A wire network of four cells at flux 1/8 per square

1 2 ·
1 1 ·
3 3 4

Equal digits mark the unit squares of one cell, and thin wires follow the cells' outlines. With f = 1/8 flux quanta per square, bound the lowest eigenvalue λ of (−i d/ds − a)², where a is the vector potential along a wire and junctions are Kirchhoff. In a superconductor, λ sets the Little–Parks shift of Tc.

Bounds are rounded outwards (lower ones down, upper ones up). Percentages come from the printed bounds.

From the picture's lower left corner, the junctions are at A(1, 3), B(2, 2), C(0, 1), D(2, 1), E(2, 0). A ring of length P whose flux is δ from an integer costs at least (2πδ/P)². Share out each wire's kinetic energy among rings:

cells enclosed | wires | P | flux | level | share | share×level ≥
1 | AB′ AC BD CD | 8 | 3/8 | 9π²/1024 | 1/6 | 0.0144
2 | AB AB′ | 4 | 1/8 | π²/256 | 1/2 | 0.0192
3 | CD CE DE | 6 | 1/4 | π²/144 | 1/6 | 0.0114
4 | DE DE′ | 4 | 1/8 | π²/256 | 1/2 | 0.0192
1, 2 | AB AC BD CD | 8 | 1/2 | π²/64 | 1/3 | 0.0514
1, 3 | AB′ AC BD CE DE | 10 | 5/8 | 9π²/1600 | 1/3 | 0.0185
3, 4 | CD CE DE′ | 8 | 3/8 | 9π²/1024 | 1/3 | 0.0289
1, 2, 3, 4 | AB AC BD CE DE′ | 12 | 7/8 | π²/2304 | 1/6 | 0.0007

No wire's shares may exceed 1 in all, and each wire collects share×level from every ring through it. The phase θ is for later.

wire | cells beside it | ℓ | θ = 2πf∫x dy | share used | cost per probability
AB | 2 | 2 | −π/2 | 1 | 0.0192 + 0.0514 + 0.0007 = 0.0713
AB′ | 1, 2 | 2 | −π/4 | 1 | 0.0144 + 0.0192 + 0.0185 = 0.0521
AC | 1 | 3 | 0 | 1 | 0.0144 + 0.0514 + 0.0185 + 0.0007 = 0.0850
BD | 1 | 1 | −π/2 | 1 | 0.0144 + 0.0514 + 0.0185 + 0.0007 = 0.0850
CD | 1, 3 | 2 | 0 | 1 | 0.0144 + 0.0114 + 0.0514 + 0.0289 = 0.1061
CE | 3 | 3 | 0 | 1 | 0.0114 + 0.0185 + 0.0289 + 0.0007 = 0.0595
DE | 3, 4 | 1 | −π/2 | 1 | 0.0114 + 0.0192 + 0.0185 = 0.0491
DE′ | 4 | 3 | −3π/4 | 1 | 0.0192 + 0.0289 + 0.0007 = 0.0488

The cheapest wire bounds the whole, so λ ≥ 0.0488, set by DE′. From above, London's trial state has constant modulus. If its phase winds (1, 0, 0, 0) times around the cells, its loop currents 2πj obey Kirchhoff's equations, with lengths as resistances and winding − flux as the source:

8j₁ − 2j₂ − 2j₃ = 1 − 3/8
−2j₁ + 4j₂ = −1/8
−2j₁ + 6j₃ − j₄ = −1/4
−j₃ + 4j₄ = −1/8

Thus j ≈ (0.07371, 0.00560, −0.02328, −0.03707), and Σj×(right side) ≈ 0.05582. Times 4π², over the total length 17, this gives λ ≤ 0.1297. The windings (0, 0, 0, 0) give the next-lowest value, 0.1557.

Solving on each wire gives an exact count. The levels below k² number Σ⌊kℓ/π⌋ plus the negative pivots of the Hermitian matrix with diagonal Σ cot kℓ and off-diagonals −Σexp(iθ)/sin kℓ.

Here every kℓ is below π, so only the pivots count.

k | pivots, A to E | count
0.3336 | 3.18, 2.62, 1.63, 3.87, 0.0014 | 0
0.3337 | 3.18, 2.62, 1.63, 3.86, −0.00096 | 1

The count gives 0.111288 ≤ λ ≤ 0.111356. The rings reach 44% of that upper bound, and London's exceeds it by 16%.

The three methods at this and other fields:

flux f | rings' bound, best shares | λ | London's bound | windings
1/20 | 0.0140 | 0.0246 to 0.0247 | 0.0250 | (0, 0, 0, 0)
1/10 | 0.0444 | 0.0916 to 0.0917 | 0.0997 | (0, 0, 0, 0)
1/8 | 0.0515 | 0.111288 to 0.111356 | 0.130 | (1, 0, 0, 0)
1/5 | 0.0712 | 0.122 to 0.123 | 0.136 | (1, 0, 0, 0)
3/10 | 0.0599 | 0.133 to 0.134 | 0.149 | (1, 0, 1, 0)
2/5 | 0.0535 | 0.160 to 0.161 | 0.239 | (1, 0, 1, 0)
1/2 | 0.121 | 0.156 to 0.157 | 0.313 | (2, 0, 1, 0)